A ladder of bounds on the lowest ¹A₁, ³A₁ and ³B₂ levels of LiH₅⁶⁺ (triangle with its midpoints, R = 1.5 bohr)

Two electrons move in the continuum around fixed nuclei: Li, H(1) and H(2) form an equilateral triangle of side 2R, and H(3), H(4) and H(5) are the midpoints of the sides opposite them, in that order, where R = 1.5. In atomic units Ĥ = h₁ + h₂ + 1/r₁₂, with h = −∇²/2 − 3/r_Li − 1/r_H(1) − 1/r_H(2) − 1/r_H(3) − 1/r_H(4) − 1/r_H(5). Energies omit the nuclear repulsion, 7·1/1.5 + 2·3/1.5 + 2·1/2.598 + 3/2.598 + 1/3 + 2·3/3 ≈ 12.925. The point group is C2v, with Li at (0, 0, 1.30), H(1) at (0, 1.50, −1.30), H(3) at (0, 0, −1.30) and H(4) at (0, −0.75, 0) and the others placed by symmetry. In each of the sectors ¹A₁ (totally symmetric), ³A₁ and ³B₂ (transforming like y), the levels are E₀ ≤ E₁ ≤ …, with each multiplet counted once. Enclose E₀.

Bounds are rounded outwards (lower ones and ρ down, upper ones up). Percentage gaps come from the printed numbers.

The simplest bound unites the centres. With the hydrogen-like g_A = −∇²/2 − 8/r_A, h = (3/8)g_Li + (1/8)g_H(1) + (1/8)g_H(2) + (1/8)g_H(3) + (1/8)g_H(4) + (1/8)g_H(5), so dropping the repulsion and filling each g's shells gives at least −64 for singlets (1s²) and −40 for triplets (1s 2s). The states of h below −1.36 are counted by the eigenvalues above 1 of its Birman–Schwinger kernel. Expanding that in 1710 Sturmians, with a bound on the rest, shows that eigenvalue number 32 is at most 0.984, so there are only 31: 14×a₁ + 8×b₂ + 6×b₁ + 3×a₂. Gaussian orbitals |i⟩ approximate those, and 2×b₁ + 2×b₂ + 3×a₁ more allow for correlation. Bounds on their residuals prove h ≥ Σ eᵢ|i⟩⟨i| − 1.36(1 − P), where P projects on all 38. These are the main ones used below, with their radius about the centre of charge, their mean inverse distance from each kind of centre (which shows where they sit) and their e:

orbital | √⟨r²⟩ | ⟨1/r_Li⟩ | ⟨1/r_H(1)⟩ | ⟨1/r_H(3)⟩ | ⟨1/r_H(4)⟩ | e
1a₁ | 1.36 | 2.94 | 0.34 | 0.40 | 0.70 | −6.936
2a₁ | 1.17 | 0.75 | 0.56 | 0.89 | 1.06 | −4.799
1b₂ | 1.47 | 0.63 | 0.57 | 0.60 | 0.99 | −3.974
3a₁ | 1.64 | 0.65 | 0.63 | 1.09 | 0.74 | −3.641
2b₂ | 1.9 | 0.63 | 0.67 | 0.57 | 0.60 | −3.152
4a₁ | 2.1 | 0.62 | 0.48 | 0.52 | 0.58 | −2.944
5a₁ | 2.3 | 0.64 | 0.53 | 0.52 | 0.50 | −2.700
3b₂ | 2.3 | 0.57 | 0.50 | 0.47 | 0.68 | −2.420
4b₂ | 2.6 | 0.46 | 0.43 | 0.43 | 0.47 | −2.095

¹A₁ has 17·18/2 (a₁⊗a₁) + 10·11/2 (b₂⊗b₂) + 8·9/2 (b₁⊗b₁) + 3·4/2 (a₂⊗a₂) = 250 configurations. ³A₁ has 17·16/2 (a₁⊗a₁) + 10·9/2 (b₂⊗b₂) + 8·7/2 (b₁⊗b₁) + 3·2/2 (a₂⊗a₂) = 212 configurations. ³B₂ has 17·10 (a₁⊗b₂) + 8·3 (b₁⊗a₂) = 194 configurations. Without repulsion a configuration has its bare energy, the sum of its e. A state with an electron outside P is only known to lie above −6.936 − 1.36 = −8.296, a ceiling on every bound from these orbitals. Bazley's projection restores part of the repulsion: by Cauchy–Schwarz, 1/r₁₂ is at least the operator that is (Q r₁₂ Q)⁻¹ on a set Q of configurations and 0 elsewhere, so that replacement lowers every level.

Alone in Q, a configuration is lifted by 1/⟨r₁₂⟩, which is less than its true ⟨1/r₁₂⟩, while the others stay at their bare energies. The lowest few are:

sector | configuration | bare | ⟨r₁₂⟩ | bare + 1/⟨r₁₂⟩ | ⟨1/r₁₂⟩
¹A₁ | (1a₁)² | −6.936 − 6.936 = −13.872 | 0.7525 | −12.54 | 1.83
¹A₁ | 1a₁ 2a₁ | −6.936 − 4.799 = −11.735 | 1.771 | −11.17 | 0.759
¹A₁ | 1a₁ 3a₁ | −6.936 − 3.641 = −10.577 | 2.266 | −10.14 | 0.658
¹A₁ | 1a₁ 4a₁ | −6.936 − 2.944 = −9.880 | 2.145 | −9.41 | 0.616
³A₁ | 1a₁ 2a₁ | −6.936 − 4.799 = −11.735 | 1.869 | −11.20 | 0.614
³A₁ | 1a₁ 3a₁ | −6.936 − 3.641 = −10.577 | 2.322 | −10.15 | 0.545
³A₁ | 1a₁ 4a₁ | −6.936 − 2.944 = −9.880 | 2.172 | −9.42 | 0.548
³A₁ | 1a₁ 5a₁ | −6.936 − 2.700 = −9.636 | 2.279 | −9.20 | 0.540
³B₂ | 1a₁ 1b₂ | −6.936 − 3.974 = −10.910 | 1.910 | −10.39 | 0.610
³B₂ | 1a₁ 2b₂ | −6.936 − 3.152 = −10.088 | 2.273 | −9.65 | 0.572
³B₂ | 1a₁ 3b₂ | −6.936 − 2.420 = −9.356 | 2.354 | −8.93 | 0.543
³B₂ | 1a₁ 4b₂ | −6.936 − 2.095 = −9.031 | 2.794 | −8.67 | 0.435

With Q made of all configurations of the lowest orbitals (61 s in all), each sector's first two levels are bounded as follows:

orbitals | size of Q in ¹A₁ | E₀ ≥ | E₁ ≥ | size of Q in ³A₁ | E₀ ≥ | E₁ ≥ | size of Q in ³B₂ | E₀ ≥ | E₁ ≥
1 | 1 | −12.544 | −11.735 | 0 | −11.735 | −10.577 | 0 | −10.910 | −10.088
2 | 3 | −12.521 | −11.137 | 1 | −11.200 | −10.577 | 0 | −10.910 | −10.088
3 | 4 | −12.520 | −11.135 | 1 | −11.200 | −10.577 | 2 | −10.387 | −10.088
4 | 7 | −12.509 | −11.101 | 3 | −11.178 | −10.104 | 3 | −10.386 | −10.088
6 | 10 | −12.505 | −11.100 | 4 | −11.178 | −10.104 | 6 | −10.371 | −9.598
9 | 21 | −12.477 | −11.096 | 12 | −11.173 | −10.100 | 10 | −10.368 | −9.595
13 | 38 | −12.471 | −11.092 | 25 | −11.170 | −10.078 | 23 | −10.363 | −9.584
31 | 168 | −12.451 | −11.083 | 137 | −11.165 | −10.067 | 130 | −10.357 | −9.565
34 | 192 | −12.432 | −11.080 | 158 | −11.164 | −10.065 | 150 | −10.355 | −9.560
38 | 250 | −12.361 | −11.066 | 212 | −11.159 | −10.055 | 194 | −10.351 | −9.551

For a normalized ψ of K symmetrized correlated Gaussians, λ = ⟨Ĥ⟩ is an upper bound and r = (Ĥ − λ)ψ is the residual. If λ < ρ ≤ E₁, then (Ĥ − E₀)(Ĥ − ρ) ≥ 0, which gives Temple's E₀ ≥ λ − ‖r‖²/(ρ − λ). Even with half its kinetic energy, h is certified to stay above −14. So with T the electrons' kinetic energy and any s > 0, Ĥ + c ≥ (T + s)/2 for c = 28 + s/2. Dividing the product by Ĥ + c discounts the residual's short wavelengths, and gives the weighted bound E₀ ≥ λ − μ(ρ + c)/(ρ − λ) for a certified μ ≥ 2⟨r|(T + s)⁻¹|r⟩. Both norms are rounded up far enough to cover the rounding of λ.

¹A₁ has ρ = −11.066, s = 5 and c = 30.5:

K | λ | ‖r‖² | μ | Temple's bound | weighted bound | seconds
4 | −12.126 | 23.2 | 0.143 | −34.1 | −14.748 | 0.2
8 | −12.185 | 14.1 | 0.0434 | −24.8 | −12.939 | 0.4
16 | −12.205 | 8.09 | 0.0101 | −19.31 | −12.378 | 1.3
32 | −12.2099 | 3.64 | 0.00161 | −15.40 | −12.2373 | 3.2
64 | −12.21054 | 1.50 | 0.000217 | −13.53 | −12.21423 | 8.9
128 | −12.210615 | 0.578 | 2.08×10⁻⁵ | −12.716 | −12.210969 | 33
256 | −12.2106222 | 0.328 | 2.63×10⁻⁶ | −12.498 | −12.2106669 | 140

In the last row ρ − λ = 1.1446222, so the weighted bound subtracts 2.63×10⁻⁶·19.434/1.1446222 ≤ 0.0000447.

³A₁ has ρ = −10.055, s = 10 and c = 33:

K | λ | ‖r‖² | μ | Temple's bound | weighted bound | seconds
4 | −11.049 | 17.3 | 0.116 | −28.5 | −13.727 | 0.4
8 | −11.104 | 11.4 | 0.0518 | −22.0 | −12.238 | 0.7
16 | −11.130 | 7.22 | 0.0186 | −17.85 | −11.528 | 1.7
32 | −11.1389 | 3.65 | 0.00368 | −14.51 | −11.2169 | 4.3
64 | −11.1404 | 1.65 | 0.000559 | −12.67 | −11.1523 | 11
128 | −11.14071 | 0.617 | 6.99×10⁻⁵ | −11.710 | −11.14219 | 34
256 | −11.140746 | 0.322 | 8.42×10⁻⁶ | −11.438 | −11.140924 | 140

In the last row ρ − λ = 1.085746, so the weighted bound subtracts 8.42×10⁻⁶·22.945/1.085746 ≤ 0.000178.

³B₂ has ρ = −9.551, s = 10 and c = 33:

K | λ | ‖r‖² | μ | Temple's bound | weighted bound | seconds
2 | −10.054 | 23.7 | 0.343 | −57.2 | −26.045 | 0.2
4 | −10.210 | 17.2 | 0.122 | −36.4 | −14.552 | 0.3
8 | −10.287 | 11.7 | 0.0614 | −26.2 | −12.244 | 0.7
16 | −10.320 | 7.42 | 0.0177 | −19.97 | −10.860 | 1.6
32 | −10.329 | 3.89 | 0.00391 | −15.33 | −10.447 | 4.3
64 | −10.3308 | 1.71 | 0.000607 | −12.53 | −10.3491 | 12
128 | −10.33108 | 0.642 | 7.21×10⁻⁵ | −11.155 | −10.33325 | 40

In the last row ρ − λ = 0.78008, so the weighted bound subtracts 7.21×10⁻⁵·23.449/0.78008 ≤ 0.00217.

Here are the lower bounds together. In brackets is each one's gap to the best upper bound, relative to the ionization energy (the ion's ground energy, from a separate trial function, less this level's upper bound: −6.928 + 12.210 = 5.282 for ¹A₁, −6.928 + 11.140 = 4.212 for ³A₁, −6.928 + 10.331 = 3.403 for ³B₂).

method | ¹A₁ | ³A₁ | ³B₂
united centres | −64 (980%) | −40 (685%) | −40 (872%)
bare | −13.872 (31%) | −11.735 (14%) | −10.910 (17%)
Bazley, one configuration | −12.544 (6.3%) | −11.200 (1.4%) | −10.387 (1.6%)
Bazley, 38 orbitals | −12.361 (2.8%) | −11.159 (0.43%) | −10.351 (0.59%)
Temple | −12.498 (5.4%) | −11.438 (7.1%) | −11.155 (24%)
weighted | −12.2106669 (0.00085%) | −11.140924 (0.0042%) | −10.33325 (0.064%)
E₀ ∈ | [−12.2106669, −12.2106222] | [−11.140924, −11.140746] | [−10.33325, −10.33108]

³A₁ − ¹A₁ is in [1.0696982, 1.0699209], and the first row whose bound on ³A₁ proves that order is "bare". ³B₂ − ¹A₁ is in [1.8773722, 1.8795869], and the first row whose bound on ³B₂ proves that order is "bare". Adding at least 12.924 for the centres puts ¹A₁ above 0.713, at least 7.935 above separated ground-state Li⁺ + H⁺ + H⁺ + H⁺ + H⁺ + H⁺ (at most −(3 − 5/16)² ≤ −7.222, by a screened 1s² trial function). Adding at least 12.924 for the centres puts ³A₁ above 1.783, at least 6.783 above separated ground-state Li²⁺ + H + H⁺ + H⁺ + H⁺ + H⁺ (−9/2 − 1/2 = −5). The lowest triplet is ³A₁, as the same methods give ³B₂ ≥ −10.33325, ³B₁ ≥ −9.734 and ³A₂ ≥ −8.936. The last trial functions have these means, which are not bounds (Σ runs over the electrons, and equivalent centres are averaged):

state | kinetic energy | r₁₂ | 1/r₁₂ | Σ1/r_Li | Σ1/r_H(1) | Σ1/r_H(3) | Σ1/r_H(4)
¹A₁ | 6.836 | 0.949 | 1.452 | 5.098 | 0.706 | 0.839 | 1.477
³A₁ | 5.724 | 2.05 | 0.554 | 3.590 | 0.942 | 1.385 | 1.690
³B₂ | 5.812 | 2.16 | 0.529 | 3.472 | 0.991 | 1.036 | 1.619